Free energy of the Ising model with couplings of both signs in a field on the triangular lattice with two types of bond

The infinite triangular lattice has sites A, B and C in each cell (x,y). With a bare letter meaning cell 0, the bonds of type 1 are the translates of A–B(−1,0), A–B(0,−1), A–C, A–C(0,−1), B–C and B–C(1,0); those of type 2 are the translates of A–B, A–C(1,−1) and B–C(1,−1). Each site has a spin + or −, and δᵢⱼ is 1 for equal spins and 0 otherwise, while uᵢ is 1 for + and 0 for −. The Boltzmann weight has a factor (2/3)^δᵢⱼ for each bond of type 1, (3/2)^δᵢⱼ for each bond of type 2 and 5^uᵢ for each site. Up to a shift of the energy's zero, that is H = −ΣJσᵢσⱼ − hΣσᵢ with βJ₁ = −0.203, βJ₂ = 0.203 and βh = 0.805. Z sums these weights on a box of N sites with free boundaries. Bound p = lim (ln Z)/N, which is −βf per site.

Bounds are rounded outwards (lower ones down, upper ones up). Gaps and percentages come from the printed numbers.

Give the states +, − independent probabilities (10/13, 3/13) on every site. By Gibbs–Bogoliubov, p is at least any state's entropy plus its mean log weight, here 0.5402 + (218/169) ln(2/3) + (109/169) ln(3/2) + (10/13) ln 5, so p ≥ 1.5167.

Order the sites by y, then x, then letter, and write the weight as a product of one factor W per site, which depends on that site and on a few earlier ones, its shield. Summing over the last site turns its W into a number R(shield), and so on backwards, so each site multiplies Z by between min R and max R. Moving a positive factor from some sites in one W to their translates in another leaves p unchanged, and can make R more even. Each site is numbered 0, and its shield 1, 2, … is the first k of its list, but always includes those before the semicolon, with which it interacts.
A: B(−1,0), C(1,−1), C(0,−1), B(0,−1); C(2,−1), C(−1,0), B(1,−1), C(3,−1), B(2,−1), C(−2,0)
B: A, C(1,−1); C(2,−1), B(−1,0), B(1,−1), C(−1,0), C(3,−1), B(2,−1), C(−2,0), B(−2,0)
C: B, A, B(−1,0); C(−1,0), C(2,−1), C(−2,0), B(−2,0), B(1,−1), C(1,−1), C(3,−1)

With nothing moved, only the sites that interact with site 0 matter.
A: W = (2/3)^(δ₀₁ − δ₀₂ + δ₀₃ + δ₀₄) · 5^u₀, so R(++++) = R(+−+−) = R(+−−+) = R(−−++) = 20/9 + 1 = 29/9, R(++−−) = R(−++−) = R(−+−+) = R(−−−−) = 5 + 4/9 = 49/9, R(+−++) = 40/27 + 3/2 = 161/54, R(−+−−) = 15/2 + 8/27 = 421/54, and otherwise R = 4.
B: W = (3/2)^(δ₀₁ + δ₀₂) · 5^u₀, so R(++) = 45/4 + 1 = 49/4, R(+−) = R(−+) = 15/2 + 3/2 = 9, R(−−) = 5 + 9/4 = 29/4.
C: W = (2/3)^(δ₀₁ + δ₀₂ + δ₀₃) · 5^u₀, so R(+++) = 40/27 + 1 = 67/27, R(++−) = R(+−+) = R(−++) = 20/9 + 2/3 = 26/9, R(+−−) = R(−+−) = R(−−+) = 10/3 + 4/9 = 34/9, R(−−−) = 5 + 8/27 = 143/27.
Hence 161/54 × 29/4 × 67/27 ≤ e^(3p) ≤ 421/54 × 49/4 × 143/27, and 1.327 ≤ p ≤ 2.076.

At k = 2, move factors from 1 of A to 0 of B; 4 of A to 0 of B; 2 of A to 0 of C; 3 of A to 0 of C; 2 of C to 0 of A; 1 of C to 0 of B and 3 of C to 0 of B.
A: W = (2/3)^(δ₀₁ − δ₀₂ + δ₀₃ + δ₀₄) · 5^u₀ · (5/4)^(−u₀ + u₁ − u₂ + u₃ + u₄), so R(++++) = R(+−+−) = R(+−−+) = R(−−++) = 2.7778 + 1.5625 ≈ 4.340, R(++−−) = R(−++−) = R(−+−+) = R(−−−−) = 4.000 + 0.444 = 4.444, R(+−++) = 2.315 + 2.930 = 5.245, R(−+−−) = 4.800 + 0.237 = 5.037, and otherwise R = 4.167.
B: W = (3/2)^(δ₀₁ + δ₀₂) · 5^u₀ · (4/5)^(2u₀) · (3/4)^(2u₀), so R(++) = 81/20 + 1 = 101/20, R(+−) = R(−+) = 27/10 + 3/2 = 21/5, R(−−) = 9/5 + 9/4 = 81/20.
C: W = (2/3)^(δ₀₁ + δ₀₂ + δ₀₃) · 5^u₀ · (5/4)^u₂ · (4/3)^(u₁ + u₃), so R(+++) = 800/243 + 20/9 = 1340/243, R(++−) = R(−++) = 100/27 + 10/9 = 130/27, R(+−+) = 320/81 + 32/27 = 416/81, R(+−−) = R(−−+) = 40/9 + 16/27 = 136/27, R(−+−) = 25/6 + 5/9 = 85/18, R(−−−) = 5 + 8/27 = 143/27.
Hence, rounding outwards, 4.166 × 81/20 × 85/18 ≤ e^(3p) ≤ 5.245 × 101/20 × 1340/243, and 1.459 ≤ p ≤ 1.662.

Next, arbitrary moved factors are optimized for each side separately, the lower one by a local search. The upper bound is then the Markov entropy decomposition, which replaces the entropy per site by that of a site given its shield. Gaps are relative to Δ = p − 1.2951, the gain over uniformly random states, which is 0.258 at the midpoint of the best bounds.
k | shield states | p ≥ | p ≤ | gap/Δ | time
2 | 28 | 1.538 | 1.567 | 11% | 0.2 s
3 | 32 | 1.538 | 1.565 | 10% | 0.2 s
4 | 48 | 1.5488 | 1.5586 | 3.8% | 0.3 s
5 | 96 | 1.5511 | 1.5553 | 1.6% | 0.3 s
6 | 192 | 1.5520 | 1.5537 | 0.66% | 0.5 s
7 | 384 | 1.55241 | 1.55296 | 0.21% | 0.6 s
8 | 768 | 1.55248 | 1.55285 | 0.14% | 1 s
9 | 1,536 | 1.55263 | 1.55278 | 0.058% | 5 s
10 | 3,072 | 1.552678 | 1.552754 | 0.029% | 39 s

Adding B(1,−1) for A, C(3,−1) for B and B(−2,0) for C at k = 7 divides the gap by 3.1, while adding C(2,−1) for B at k = 3 removes 6.9% of it. The Bethe approximation, 1.5500, lies 1.0% of Δ below the best lower bound. At k = 7, the upper bound is 2.076 with nothing moved, 1.6059 with one-site factors, 1.55503 with pairs, 1.55298 with triples and 1.55296 with four-site factors, as with all factors.

The local distribution that attains the k = 10 upper bound has, uncertified, ⟨δᵢⱼ⟩ = 0.558 on type 1, ⟨δᵢⱼ⟩ = 0.698 on type 2 and ⟨uᵢ⟩ = 0.737, against 0.645, 0.645 and 0.769 in the product state. With the weight 5^(uᵢ) changed to w^(uᵢ), the bounds on p are these.
w | product state ≥ | k = 7 ≥ | k = 7 ≤
2 | 0.879 | 0.9368 | 0.9383
3 | 1.145 | 1.1941 | 1.1953
4 | 1.349 | 1.39130 | 1.39209
5 | 1.516 | 1.55241 | 1.55296
6 | 1.658 | 1.68922 | 1.68961
8 | 1.890 | 1.91424 | 1.91444
15 | 2.430 | 2.441525 | 2.441558